How much charge puts NaLi¹³⁺'s 3dδ level at −8?

An electron in ℝ³ has H = −½Δ − λ(11/r_A + 3/r_B) in atomic units, with A and B fixed 0.5 apart. 3dδ is the lowest level with axial angular momentum 2. We enclose the coupling λ at which its energy is −8.

Bounds are rounded outwards (lower ones down, upper ones up), and the denominator ⟨P·WP⟩ is rounded down. Gaps come from the printed bounds.

Put ξ = (r_A+r_B)/0.5, η = (r_B−r_A)/0.5 and ψ = (x+iy)²e^(−ξ)P(ξ,η), with AB along z. Times 2r_Ar_B, the equation becomes LP = λWP, with W = 7ξ + 4η ≥ 3 and
LP = −(ξ²−1)(P_ξξ − 2P_ξ) − 6ξ(P_ξ − P) − (1−η²)(P_ηη − P) + 6ηP_η.
L is symmetric for the weight [(ξ²−1)(1−η²)]²e^(−2ξ), under which ξ and η are independent, with ⟨ξ⟩ = 77/26, ⟨ξ²⟩ = 257/26, ⟨η²⟩ = 1/7, ⟨η⁴⟩ = 1/21, ⟨η⁶⟩ = 5/231 and ⟨η⁸⟩ = 5/429.

λ is the lowest eigenvalue of this problem, and Temple's bound needs a floor ρ under the second. The values of 1/λ are the eigenvalues of the attraction relative to −½Δ + 8. For one charge Z they are (1/4)Z times 1/3 (once), 1/4, 1/5, …, from hydrogen's levels at m = 2. By Weyl's inequality, the sum's second is at most A's second plus B's first. So 1/λ₂ ≤ (11/4)(1/4) + (3/4)(1/3), and ρ = 16/15 will do. Adding the two top ones already gives λ ≥ 6/7.

L acts as
L(1) = 1 + 6ξ − η²,
L(η) = 7η + 6ξη − η³,
L(η²) = −2 + 15η² + 6ξη² − η⁴,
so P = 5 + 3η + η² has LP = 3 + 30ξ + 21η + 18ξη + 10η² + 6ξη² − 3η³ − η⁴ and WP = 35ξ + 20η + 21ξη + 12η² + 7ξη² + 4η³.
Then ⟨P·LP⟩/⟨P·WP⟩ ≈ 524.6670/593.8113, the mean, is between 0.88355 and 0.88356, so λ ≤ 0.88356. The residual f = LP − 0.88WP is
3 − 0.8ξ + 3.4η − 0.48ξη − 0.56η² − 0.16ξη² − 6.52η³ − η⁴.
Averaged over η, f² is about 8.7454 − 4.8857ξ + 0.71070ξ², and its exact coefficients give ⟨f²⟩ ≤ 1.31. The variance is at most ⟨f²/W⟩/⟨P·WP⟩, and W ≥ 3 puts that under 1.31/(3×593.8113) ≤ 0.000736. Temple's bound, mean − variance/(ρ − mean), is λ ≥ 0.88355 − 0.000736/(16/15 − 0.88356) ≥ 0.8795.

Goerisch's device recovers what W ≥ 3 wastes: for any polynomial w, ⟨f²/W⟩ ≤ 2⟨fw⟩ − ⟨Ww²⟩ + ⟨(f−Ww)²⟩/3. From 0.437 at w = 0, the best w of degrees (0,1) in ξ and η gives 0.427 (λ ≥ 0.87962), (1,2) gives 0.186 (λ ≥ 0.88183), (1,4) gives 0.125 (λ ≥ 0.88240), (2,6) gives 0.0876 (λ ≥ 0.88274) and (4,8) gives 0.0771 (λ ≥ 0.88284).

At w = 0, dropping any term but the 5 from 5 + 3η + η² leaves [0.691, 0.899] without 3η and [0.859, 0.885] without η².

Lehmann's method maximizes Temple's bound over all P of given degrees in ξ and η, still with ρ = 16/15. The small w has the same degrees as P, and the large w, which the gap refers to, one more in ξ and two more in η. Each row raises whichever degree turns out to help more.
degrees | λ ≥ (small w) | λ ≥ (large w) | λ ≤ | gap/λ | time
(0,0) | 0.714 | 0.862 | 0.899 | 4.2% | 1 ms
(0,1) | 0.8665 | 0.8801 | 0.8844 | 0.49% | 2 ms
(0,2) | 0.8799 | 0.8825 | 0.8836 | 0.12% | 3 ms
(1,2) | 0.88241 | 0.88305 | 0.88332 | 0.031% | 7 ms
(1,3) | 0.88292 | 0.88316 | 0.88330 | 0.016% | 10 ms
(2,3) | 0.883195 | 0.883248 | 0.883278 | 0.0034% | 30 ms
(3,3) | 0.8832455 | 0.8832666 | 0.8832761 | 0.0011% | 40 ms
(4,3) | 0.8832566 | 0.8832710 | 0.8832758 | 0.00054% | 70 ms
(4,4) | 0.8832712 | 0.8832736 | 0.8832755 | 0.00022% | 0.1 s

By scaling, charges 11 and 3 at the distance 0.5λ have the energy (−8)/λ². By the virial theorem, distance times energy falls as they part, so NaLi¹³⁺ at 0.5 has 3dδ below (−8)/0.883276 ≤ −9.057.